A ±J spin glass on the kagome lattice, repeating every 12 sites

The infinite kagome lattice consists of the integer points (x, y) with x and y not both even, with metric R² = x² + xy + y². Spins σ = ±1 have H = −Σ J σσ′, with bonds on the pairs at R² = 1. The couplings have periods (4,0) and (0,4). A cell's sites are a (1,0), b (3,0), c (0,1), d (1,1), e (2,1), f (3,1), g (1,2), h (3,2), i (0,3), j (1,3), k (2,3), l (3,3). Two letters name a bond, which may cross into the next cell. Unless listed, J = 1.

Sample 1: J = −1 on bi, cd, gi, hl, ij.
Sample 2: J = −1 on ac, ak, bi, bl, ch, de, eg, gi, ij, jk, kl.
Sample 3: J = −1 on aj, bf, fh, ij.
Sample 4: J = −1 on cd, dg, eg, fh, hk, jk.

Bound each sample's ground-state energy per cell, E₀, over all configurations of the infinite lattice.

Per cell, E = −S + 2W, where S is the sum of the strengths |J|, and W is that sum over the broken (positive) terms. A loop with a negative product of J is frustrated: it must break a bond. If such loops are weighted so that those through each term add to at most its strength, their total weight is at most W. Those tried here repeat no letter, and loops must close in the infinite lattice.

Sample 1 has S = 24. Its shortest candidates have 3 terms (acd, bil, hkl), and the best weights give W ≥ 3.
The certificate puts weight 1 on acd, bil, hkl. So E₀ ≥ −24 + 2·3 = −18.
Setting σ = −1 only on i, l breaks bl, cd, kl, so W = 3 and E₀ = −18. A ground state can break terms with spare strength only at zero density, and here these are aj, ak, be, bf, cf, ch, de, dg, ef, eg, fh, gi, gj, ij, jk.

Sample 2 has S = 24. Its shortest candidates have 3 terms (acd, cfh, hkl), and the best weights give W ≥ 3.
The certificate puts weight 1 on acd, cfh, hkl. So E₀ ≥ −24 + 2·3 = −18.
Setting σ = +1 only on c, d, g, j, and reversing all spins with each step of (0,4), breaks ad, cf, kl, so W = 3 and E₀ = −18. Strength is spare on aj, ak, be, bf, bi, bl, de, dg, ef, eg, gi, gj, ij, il, jk.

Sample 3 has S = 24. Its shortest candidates have 3 terms (ajk, bef, cfh, gij), and the best weights give W ≥ 4.
The certificate puts weight 1 on ajk, bef, cfh, gij. So E₀ ≥ −24 + 2·4 = −16.
Setting σ = +1 on the whole cell breaks aj, bf, fh, ij, so W = 4 and E₀ = −16. Strength is spare on ac, ad, bi, bl, cd, de, dg, eg, hk, hl, il, kl.

Sample 4 has S = 24. Its shortest candidates have 3 terms (acd, ajk, cfh, hkl), and the best weights give W ≥ 4.
The certificate puts weight 1 on acd, ajk, cfh, hkl. So E₀ ≥ −24 + 2·4 = −16.
Setting σ = −1 only on b, d, e, f, k, and reversing all spins with each step of (0,4), breaks ad, aj, cf, kl, so W = 4 and E₀ = −16. Strength is spare on be, bf, bi, bl, de, dg, ef, eg, gi, gj, ij, il.

All this took 0.09 s.